Classical Heisenberg spins on the cation lattice of the Th₃P₄ structure type, with J₁ and J₃

The infinite cation lattice of the Th₃P₄ structure type has sites (1,0,−2), (−2,1,0), (2,3,0), (0,−2,1), (3,0,2), (0,2,3), repeated with periods (4,4,4), (4,−4,4) and (−4,4,4), with metric R² = x² + y² + z². Each site has a classical unit vector S in three dimensions, and H = Σ J Sᵢ·Sⱼ, counting each pair once, with couplings labelled by symmetry class.

class | R² | example | pairs per site
1 | 14 | (−2,1,0) to (0,−2,1) | 4
3 | 30 | (−2,1,0) to (3,0,2) | 4

Bound the ground-state energy per site, E₀, for (J₁, J₃) = (10, 1), (−2, 1), (5, −1) and (−10, 1).

Decimal bounds are rounded outwards (lower ones down, upper ones up). Gaps come from the printed bounds.

The Luttinger–Tisza method relaxes |S| = 1 on every site to ⟨|S|²⟩ = 1 on average. The energy is then a quadratic form in Fourier modes, so E₀ ≥ min λ(k), where λ is the lowest eigenvalue of Λ = ½ Σ J e^(ik·r), summed over the separations r from one sublattice to another. Here k·r = ux + vy + wz, and the sublattices are those of (0,2,3), (2,3,0), (3,0,2), (0,−2,1), (1,0,−2) and (−2,1,0). The nonzero upper entries are
Λ₁₂ = (1/2)J₁(e^(i(2u+v−3w)) + e^(i(−2u−3v+w))) + (1/2)J₃(e^(i(2u+v+5w)) + e^(i(−2u+5v+w)))
Λ₁₃ = (1/2)J₁(e^(i(3u−2v−w)) + e^(i(−u+2v+3w))) + (1/2)J₃(e^(i(−u+2v−5w)) + e^(i(−5u−2v−w)))
Λ₁₅ = (1/2)J₁(e^(i(u−2v+3w)) + e^(i(−3u+2v−w))) + (1/2)J₃(e^(i(5u+2v−w)) + e^(i(u−2v−5w)))
Λ₁₆ = (1/2)J₁(e^(i(2u+3v+w)) + e^(i(−2u−v−3w))) + (1/2)J₃(e^(i(2u−5v+w)) + e^(i(−2u−v+5w)))
Λ₂₃ = (1/2)J₁(e^(i(u−3v+2w)) + e^(i(−3u+v−2w))) + (1/2)J₃(e^(i(5u+v−2w)) + e^(i(u+5v+2w)))
Λ₂₄ = (1/2)J₁(e^(i(2u−v−3w)) + e^(i(−2u+3v+w))) + (1/2)J₃(e^(i(2u−v+5w)) + e^(i(−2u−5v+w)))
Λ₂₅ = (1/2)J₁(e^(i(3u+v+2w)) + e^(i(−u−3v−2w))) + (1/2)J₃(e^(i(−u+5v−2w)) + e^(i(−5u+v+2w)))
Λ₃₄ = (1/2)J₁(e^(i(u+2v+3w)) + e^(i(−3u−2v−w))) + (1/2)J₃(e^(i(5u−2v−w)) + e^(i(u+2v−5w)))
Λ₃₆ = (1/2)J₁(e^(i(3u+v−2w)) + e^(i(−u−3v+2w))) + (1/2)J₃(e^(i(−u+5v+2w)) + e^(i(−5u+v−2w)))
Λ₄₅ = (1/2)J₁(e^(i(u+2v−3w)) + e^(i(−3u−2v+w))) + (1/2)J₃(e^(i(5u−2v+w)) + e^(i(u+2v+5w)))
Λ₄₆ = (1/2)J₁(e^(i(2u−v+3w)) + e^(i(−2u+3v−w))) + (1/2)J₃(e^(i(2u−v−5w)) + e^(i(−2u−5v−w)))
Λ₅₆ = (1/2)J₁(e^(i(u−3v−2w)) + e^(i(−3u+v+2w))) + (1/2)J₃(e^(i(5u+v+2w)) + e^(i(u+5v−2w)))

Symmetric points of the zone, with some exact eigenvalues, are:
k₁ = (0°, 0°, 0°): −2J₁ − 2J₃ (×2), 0 (×3), 4J₁ + 4J₃
k₂ = (45°, 0°, 0°): 0 (×6)
k₃ = (22.5°, 22.5°, 0°)
k₄ = (22.5°, 22.5°, 22.5°): J₁ − J₃ (×4), 2J₃ − 2J₁ (×2)

For (10, 1), in terms of each class's mean C = ⟨Sᵢ·Sⱼ⟩, the energy per site is E = 40C₁ + 4C₃ ≥ −44. A squared sum of the spins a, b, c, … of a cluster is never negative, and averaging it over the cluster's symmetry images constrains these means. Brackets give the classes of its pairs. Elaborate squares can do better than simple ones, but are listed only where they match the best bound from λ.
On the equilateral triangle a (1,0,−2), b (−2,1,0), c (0,−2,1) [all pairs in class 1], ⟨|a + b + c|²⟩ = 3 + 6C₁, so L₁ = 1 + 2C₁ ≥ 0.
On the triangle a (−2,1,0), b (0,−2,1), c (3,0,2) [ab, bc in class 1; ac in 3], L₂ = ⟨|a + b + c|²⟩ = 3 + 4C₁ + 2C₃ ≥ 0. So E + 22 = 16L₁ + 2L₂ ≥ 0.
In floating point, λ = −22, 0, −16.1463, −18 at the symmetric points. The least found is −22, at k₁.
Coplanar spins at azimuth k·r + φ on the site at r (one φ for each sublattice), with k = (0°, 0°, 0°), φ = (0°, −120°, 120°, 0°, 120°, −120°), all at polar angle 90° (as whenever none is given), have C = (−1/2, −1/2) and E = −22. So E₀ = −22. Relative to the size of the upper bound, the gaps were 100% (bonds) and 0 (squares). The lower bound used only ⟨|S|²⟩ = 1, so it holds for every mode. The uniform mode has eigenvalue 44, so at magnetization M, E ≥ −22 + 66M², and a field h ≥ 132, which adds −hM, saturates the spins.

For (−2, 1), E = −8C₁ + 4C₃ ≥ −12.
On the sites of L₂, L₃ = ⟨|a − b + c|²⟩ = 3 − 4C₁ + 2C₃ ≥ 0. So E + 6 = 2L₃ ≥ 0.
Here λ = −4, 0, −3.4786, −3 at the symmetric points. The least found is −4.0402, at k = (8.2°, 8.2°, 8.2°). A grid of N steps along each reciprocal period misses at most B(2π/N)²/8, where B sums bounds on Λ's second derivatives in those phases. With B = 243/32, the grids N = 8, 64, 8192 (refined only where needed, in interval arithmetic) have the least λ = −4.0315, −4.0401, −4.0402, and so prove E₀ ≥ −4.62, −4.0493, −4.0403, in 30 s.
Coplanar spins with k = (−8.2°, 8.2°, 8.2°), φ = (0°, 0°, 0°, 0°, 0°, 0°) have C = (0.863325, 0.716601) and E ≤ −4.0401. So −4.0403 ≤ E₀ ≤ −4.0401. The gaps were 197% (bonds), 49% (squares) and 0.0050% (Luttinger–Tisza, all from the grid and rounding).

For (5, −1), E = 20C₁ − 4C₃ ≥ −24.
On a (−2,1,0), b (2,3,0), c (0,−2,1), d (3,0,2), e (−2,−1,4) [ac, bd, cd, ce in 1; ab, ae in a further class 2, with R² = 20; ad, bc, de in 3; be in a further class 5, with R² = 48], ⟨|a − b + c − d + e|²⟩ = 5 + 4C₁ − 6C₃ − 2C₅ ≥ 0. On a (6,1,0), b (2,3,0), c (0,−2,1), d (3,0,2), e (0,2,3), f (4,2,5) [ad, bd, be, cd, de, df in 1; ab, ce, ef in 2; af, bc, bf in 3; ac, ae in a further class 4, with R² = 46; cf in 5], ⟨|a + 2b − c + d + e − f|²⟩ = 9 + 8C₁ − 10C₃ + 2C₅ ≥ 0. Adding these two cancels C₅ and leaves 14 + 12C₁ − 16C₃ ≥ 0, or L₄ = 7 + 6C₁ − 8C₃ ≥ 0. So E + 12 = (17/2)L₁ + (1/2)L₄ ≥ 0.
Here λ = −8, 0, −10, −12 at the symmetric points. The least found is −12, at k₄.
Coplanar spins with k = (20.7°, 20.7°, 17.5°), φ = (0°, −64.3°, 156.6°, 180°, 115.7°, −23.4°) have C = (−0.43505, 0.44465) and E ≤ −10.4796. Noncoplanar spins with k = (21.2°, 26.8°, 23.8°), φ = (0°, 154.1°, −45°, −48.9°, 176.1°, 64.1°) and polar angles (66.3°, 90°, 113.7°, 82.2°, 97.8°, 90°) have C = (−0.44320, 0.40648) and E ≤ −10.4899. Noncoplanar spins, optimized in the 24-site cell with periods (8,8,0), (8,0,8), (0,8,8) (directions not listed), have C = (−0.47855, 0.47855) and E ≤ −11.4852. So −12 ≤ E₀ ≤ −11.4852. The gaps were 109% (bonds) and 4.5% (squares).

For (−10, 1), E = −40C₁ + 4C₃ ≥ −44.
On the sites of L₂, ⟨|a − 2b + c|²⟩ = 6 − 8C₁ + 2C₃, so L₅ = 3 − 4C₁ + C₃ ≥ 0. So E + 36 = 4L₅ + 24(1 − C₁) ≥ 0.
Here λ = −36, 0, −17.2479, −11 at the symmetric points. The least found is −36, at k₁.
Collinear spins with k = (0°, 0°, 0°), φ = (0°, 0°, 0°, 0°, 0°, 0°) have C = (1, 1) and E = −36. So E₀ = −36. The gaps were 22% (bonds) and 0 (squares).